Sturmian bounds for He₄H₂⁹⁺ as a piece of the face-centred cubic lattice

Nuclei 1–6, of charges 2, 2, 1, 1, 2, 2, are fixed at (0,1,0), (1,0,0), (1,1,1), (2,2,1), (2,3,2) and (3,2,2), in units of 1.2/√2. An electron in ℝ³, at distances r₁, …, r₆ from them, has H = −½Δ − 2/r₁ − 2/r₂ − 1/r₃ − 1/r₄ − 2/r₅ − 2/r₆ in atomic units. We enclose its ground energy E.

Bounds are rounded outwards (lower ones down, upper ones up), and the ratios Mv/v up for E's lower bound and down for its upper one. Gaps and percentages of −E come from the printed bounds.

The point group C₂h makes the sites within {1,2,5,6} and {3,4} equivalent. The table gives the distances Rᵢⱼ, the potential of the other charges Zⱼ, and ⟨H⟩ (rounded up) in each nucleus's own 1s orbital. Distances, overlaps and matrices are shown rounded, but used unrounded.
site | to 1 | to 2 | to 3 | to 4 | to 5 | to 6 | Σ Zⱼ/Rᵢⱼ | 1s energy
1 | 0 | 1.2 | 1.2 | 2.08 | 2.94 | 3.17 | 4.29 | −6.22
3 | 1.2 | 1.2 | 0 | 1.2 | 2.08 | 2.08 | 6.09 | −5.66
Site 1 gives E ≤ −6.22, and merging all 10 units of charge gives E ≥ −50.

In the inner product of −½Δ + k²/2, k/rᵢ = Σₙ Pᵢₙ/n, where Pᵢₙ projects on the n² Sturmians of shell n about site i (hydrogen orbitals, all with exponent k). So H ≥ −k²/2 exactly when K = Σ ZᵢPᵢₙ/n is at most k (Birman–Schwinger). Past shell N, replacing 1/n by 1/(N+1) raises K and gives a lower bound on E, while replacing it by 0 gives an upper bound. As Σₙ Pᵢₙ = 1, either leaves a finite matrix.

For N = 1, K ≤ 5 + ½Σ ZᵢPᵢ₁, and that sum's nonzero eigenvalues are those of Mᵢⱼ = S(Rᵢⱼ)Zⱼ, with the overlap S(R) = (1+kR)e^(−kR). For a positive v, the top one lies between the least and greatest (Mv)ᵢ/vᵢ (Collatz–Wielandt). At k = 6.1, S(1.2) = 0.0055 and the rest are under 0.0005. With v = 1 the greatest ratio is 2.017. So K ≤ 5 + 2.017/2 ≤ 6.1, and E ≥ −18.605.
For the upper bound, K ≥ Σ ZᵢPᵢ₁. At k = 2.5, S(1.2) = 0.199, S(2.08) = 0.034, S(2.94) = 0.0054 and S(3.17) = 0.0032. Here are M, with its columns summed over equivalent sites, and a v:
M | 1,2,5,6 | 3,4 | v | Mv/v
1 | 2.415 | 0.233 | 2 | 2.532
3 | 0.934 | 1.199 | 1 | 3.066
So K reaches 2.532 ≥ 2.5, and E ≤ −3.125.

More shells, with k tuned, give these bounds in interval arithmetic. Only functions invariant under C₂h are needed, as the ground state is positive.
N | functions | tail 10/(N+1) | lower | upper | gap/(−E) | time
1 | 2 | 5 | −18.1 | −3.2 | 212% | 30 ms
2 | 9 | 10/3 | −11.1 | −4.4 | 95% | 30 ms
3 | 24 | 5/2 | −8.74 | −5.34 | 48% | 20 ms
4 | 50 | 2 | −7.83 | −5.96 | 27% | 30 ms
6 | 147 | 10/7 | −7.22 | −6.68 | 7.7% | 70 ms
8 | 324 | 10/9 | −7.11 | −6.93 | 2.6% | 0.3 s
12 | 1014 | 10/13 | −7.062 | −7.015 | 0.67% | 1.9 s
15 | 1920 | 5/8 | −7.054 | −7.027 | 0.38% | 9.0 s
From N = 8 to 15 the gap falls like N^−3.0. The upper bound passes site 1's −6.22 by N = 6. An uncertified Ritz calculation in 330 Gaussians gives −7.044.

A cut only misprices the weight beyond it. Here, uncertified, are the N = 15 trial state's weights ⟨Pᵢₙ⟩ in percent, the Gaussians' ⟨1/rᵢ⟩ = −∂E/∂Zᵢ, and the same derivative of the N = 2 lower bound.
site | n=1 | 2 | 3 | 4 | 5 | n>5 | ⟨1/rᵢ⟩ | at N=2
1 | 14.8 | 15.6 | 15.4 | 10.0 | 8.9 | 35.3 | 0.863 | 2.25
3 | 13.1 | 22.5 | 23.0 | 19.0 | 11.2 | 11.2 | 0.936 | 1.51
So ⟨−½Δ⟩ ≈ −7.044 + 8×0.863 + 2×0.936 ≈ 1.7. Cutting only some sites from 8 shells to 2 drops the lower bound from −7.104 to −9.844 for {1,2,5,6} (39% of −E) and −7.479 for {3,4} (5.3%).

Changing the charge of {1,2,5,6}, at N = 8:
charge | E
0.5 | [−2.6329, −2.6256]
1 | [−3.978, −3.962]
1.5 | [−5.439, −5.391]
2 | [−7.11, −6.93]
2.5 | [−9.07, −8.57]
3 | [−11.4, −10.2]
E is concave in it, with slope −4⟨1/r₁⟩. So the chords from 2 to 1.5 and 2.5 prove 0.74 ≤ ⟨1/r₁⟩ ≤ 1.07.